Testing the largest local energy for a quartic-plus-sextic potential on the line

(a) A particle on the line has H = −d²/dx² + V with V = x⁶/4 + x⁴/4 (ħ²/2m = 1). E₀ is its lowest energy. The ground state has no node, so work among even states. By symmetry all formulas are written for x > 0. Let φ > 0 have −φ′/φ = W, where W = −4x³. Prove or refute the claim E₀ ≤ sup Hφ/φ.
(b) As in (a), with V = x⁶/4 + x⁴/2.
(c) As in (a), with V = x⁶/4 + 4x⁴ and W = −3x³ − x/2.

Bounds are rounded outwards (lower ones down, upper ones up). Gaps and percentages come from the rounded numbers as printed.

(a) The local energy is U = Hφ/φ = V + W′ − W². Here
  W′ = −12x² and W² = 16x⁶
  U = −63x⁶/4 + x⁴/4 − 12x²
  −U = (1/768)x²(x² − 96)² + 12095x⁶/768 ≥ 0
so sup U ≤ 0. That would bound E₀ if φ were a trial state, but it is not normalizable.

The other half of Barta's inequality, E₀ ≥ inf U, holds for any other W too, and needs no decay. With W = ax, U = x⁶/4 + x⁴/4 − a²x² + a, and inf U is largest near a = 0.788. For W = x,
  W′ = 1 and W² = x²
  U = x⁶/4 + x⁴/4 − x² + 1
  U − 3/8 = x⁶/4 + x⁴/4 − x² + 5/8 = (x² − 1)²(x²/4 + 5/8) + x⁴/8 ≥ 0
so E₀ ≥ 3/8 = 0.375. That exceeds 0, so the claim is false.

Upper bound. Take ψ = (1 + x²)χ with χ = e^(−5x²/4), so that ψ′/χ = −5x³/2 − x/2. Averaging over the normalized χ², ⟨xⁿ⁺²⟩/⟨xⁿ⟩ = (n + 1)/5, so ⟨x²⟩ = 1/5, ⟨x⁴⟩ = 3/25, ⟨x⁶⟩ = 3/25, ⟨x⁸⟩ = 21/125 and ⟨x¹⁰⟩ = 189/625. Then
  norm = ⟨x⁴ + 2x² + 1⟩ = 3/25 + 2/5 + 1 = 38/25
  kinetic = ⟨25x⁶/4 + 5x⁴/2 + x²/4⟩ = 3/4 + 3/10 + 1/20 = 11/10
  potential = ⟨x¹⁰/4 + 3x⁸/4 + 3x⁶/4 + x⁴/4⟩ = 189/2500 + 63/500 + 9/100 + 3/100 = 201/625
and E₀ ≤ (11/10 + 201/625)/(38/25) = 1777/1900 < 0.936.

So 0.375 ≤ E₀ ≤ 0.936, a gap of 61% of the zero-point energy. Numerically (uncertified) E₀ ≈ 0.9202. On the same scale the lower bound misses it by 59%, and the upper by 1.7%.

(b) Here
  W′ = −12x² and W² = 16x⁶
  U = −63x⁶/4 + x⁴/2 − 12x²
  −U = (63/4)x²(x² − 1/63)² + 3023x²/252 ≥ 0
so sup U ≤ 0. That would bound E₀ if φ were a trial state, but it is not normalizable.

With W = ax, U = x⁶/4 + x⁴/2 − a²x² + a, and inf U is largest near a = 0.892. For W = x,
  W′ = 1 and W² = x²
  U = x⁶/4 + x⁴/2 − x² + 1
  U − 5/8 = x⁶/4 + x⁴/2 − x² + 3/8 = (x² − 2/3)²(x²/4 + 5/6) + 1/216 ≥ 0
so E₀ ≥ 5/8 = 0.625. That exceeds 0, so the claim is false.

Upper bound. The state ψ = e^(−ax²/2) has ⟨xⁿ⁺²⟩/⟨xⁿ⟩ = (n + 1)/(2a), and kinetic energy a/2. So ⟨H⟩ = a/2 + 15/(32a³) + 3/(8a²), which has a minimum near a = 1.50, and a = 3/2 gives E₀ ≤ 3/4 + 5/36 + 1/6 = 19/18 < 1.056.

So 0.625 ≤ E₀ ≤ 1.056, a gap of 43% of the zero-point energy. Numerically (uncertified) E₀ ≈ 1.0134. On the same scale the lower bound misses it by 38%, and the upper by 4.2%.

(c) Here
  W′ = −9x² − 1/2 and W² = 9x⁶ + 3x⁴ + x²/4
  U = −35x⁶/4 + x⁴ − 37x²/4 − 1/2
  −1/2 − U = 35x⁶/4 − x⁴ + 37x²/4 = (35/4)x²(x² − 2/35)² + 1291x²/140 ≥ 0
so sup U ≤ −1/2 = −0.5. That would bound E₀ if φ were a trial state, but it is not normalizable.

With W = ax, U = x⁶/4 + 4x⁴ − a²x² + a, and inf U is largest near a = 1.60. For W = 2x,
  W′ = 2 and W² = 4x²
  U = x⁶/4 + 4x⁴ − 4x² + 2
  U − 1 = x⁶/4 + 4x⁴ − 4x² + 1 = 4(x² − 1/2)² + x⁶/4 ≥ 0
so E₀ ≥ 1. That exceeds −1/2, so the claim is false.

Upper bound. The state ψ = e^(−ax²/2) has ⟨xⁿ⁺²⟩/⟨xⁿ⟩ = (n + 1)/(2a), and kinetic energy a/2. So ⟨H⟩ = a/2 + 15/(32a³) + 3/a², which has a minimum near a = 2.36, and a = 5/2 gives E₀ ≤ 5/4 + 3/100 + 12/25 = 44/25 = 1.76.

So 1.00 ≤ E₀ ≤ 1.76, a gap of 44% of the zero-point energy. Numerically (uncertified) E₀ ≈ 1.715. On the same scale the lower bound misses it by 42%, and the upper by 2.6%.